Quantum Max Cut on a graph with 7 vertices and 11 edges

On 7 qubits, hᵢⱼ = (1 − SWAPᵢⱼ)/2 projects on a singlet. Bound the top eigenvalue λ of Σ hᵢⱼ over the 11 edges 1–2, 1–3, 2–3, 2–5, 3–4, 3–5, 3–6, 4–5, 5–6, 5–7, 6–7.

Bounds are rounded outwards (lower ones down, upper ones up). Percentages come from the printed bounds, and the share of λ that the matching achieves is rounded down.

Any state's score bounds λ from below. A maximum cut, {1,2,4,6,7} | {3,5}, misses 1–2, 3–5, 6–7, and scores 8/2 as a product state. Singlets on the matching 2–5, 3–4, 6–7 leave 1/4 on the other edges, and score 3 + 8/4 = 5.

From above, a star of d edges has Σh ≤ (d+1)/2, so the positive parts of 2⟨h⟩ − 1 form a fractional matching. Its dual, yᵢ + yⱼ ≥ 1 with y = 1/2 on every vertex, gives λ ≤ (11 + 3.5)/2 = 7.25.

Squares of Hermitian operators are nonnegative, and expand by h² = h and {hᵢⱼ, hᵢₖ} = (hᵢⱼ + hᵢₖ − hⱼₖ)/2. Images are under (1 7)(2 6)(3 5).
  (10 − 6(h₁₂ + h₂₅) − 3h₂₃)² = 100 − 57(h₁₂ + h₂₅) − 33h₂₃ − 9(h₁₃ + h₃₅) − 18h₁₅, weight 2, 2 images
  (2 − (h₁₃ + h₃₄ + h₃₆))² = 4 − 2(h₁₃ + h₃₄ + h₃₆) − 0.5(h₁₄ + h₁₆ + h₄₆), weight 5, 2 images
  (10 − 3h₁₃ − h₂₃ − 5h₃₄ − 2h₃₅ − 6h₃₆)² = 100 − 30h₁₃ − 11h₂₃ − 45h₃₄ − 21h₃₅ − 51h₃₆ − 1.5h₁₂ − 7.5h₁₄ − 3(h₁₅ + h₂₆) − 9h₁₆ − 2.5h₂₄ − h₂₅ − 5h₄₅ − 15h₄₆ − 6h₅₆, weight 3, 2 images
  (3 − 2(h₁₂ + h₁₃ + h₂₃))² = 9 − 6(h₁₂ + h₁₃ + h₂₃), weight 27, 2 images
  (3 − 2(h₃₄ + h₃₅ + h₄₅))² = 9 − 6(h₃₄ + h₃₅ + h₄₅), weight 20
The weighted sum is ≥ 0, with constant 2×2×100 + 2×5×4 + 2×3×100 + 2×27×9 + 20×9 = 1706. Dropping non-edges, each coefficient of −h should reach 280:
  1–2, 6–7: 2×57 + 3×1.5 + 27×6 = 280.5
  1–3, 5–7: 2×9 + 5×2 + 3×30 + 27×6 = 280
  2–3, 5–6: 2×33 + 3×11 + 3×6 + 27×6 = 279, short by 1 each
  2–5, 3–6: 2×57 + 5×2 + 3×1 + 3×51 = 280
  3–4, 4–5: 5×2 + 3×45 + 3×5 + 20×6 = 280
  3–5: 2×2×9 + 2×3×21 + 20×6 = 282
Since h ≤ 1, λ ≤ (1706 + 2)/280 = 6.1.

Diagonalization certifies 5.64451 ≤ λ ≤ 5.64452. Measured from the lower end, the stars are 28% off and these squares 8.1%. At level k of a hierarchy, a semidefinite program finds the best sum of squares of degree-k polynomials in Paulis or swaps:
  Pauli level 1 (12 moments): λ ≤ 7.4826, 33% off
  swap level 1 (69 moments): λ ≤ 5.7573, 2.0% off
  Pauli level 2 (69 moments): λ ≤ 5.6974, 0.94% off
  swap level 2 (125 moments, 0.6 s): λ ≤ 5.64452, <0.001% off

Uncertified ⟨h⟩ at swap level 1 (in brackets, the top eigenstate), for one edge of each symmetry class: 0.71 (0.67) on 1–2, 0.50 (0.58) on 1–3, 0.26 (0.20) on 2–3, 0.69 (0.70) on 2–5, 0.58 (0.47) on 3–4, 0.29 (0.39) on 3–5. The relaxation puts 7.662 on the 21 pairs within {1…7}, where a total spin ≥ 1/2 allows (7 − 1)(7 + 3)/8 = 7.5. That constraint alone gives 5.7393, closing 16% of the gap.

Total spin 7/2 scores 0. For each lower total spin S, the top eigenvalue, and its bound from swap level 1 with ⟨hS²⟩ = S(S+1)⟨h⟩ imposed:
  S = 5/2, irrep [6,1], dimension 7 − 1 = 6: x/2 ≈ 3.127, where x³ − 11x² + 34x − 27 = 0; bound 3.127
  S = 3/2, irrep [5,2], dimension 21 − 7 = 14: 5.108; bound 5.121
  S = 1/2, irrep [4,3], dimension 35 − 21 = 14: 5.645; bound 5.693
Only S = 1/2 has a bound reaching λ.

By the printed squares alone, the matching achieves 5/6.1 ≥ 81.9% of λ.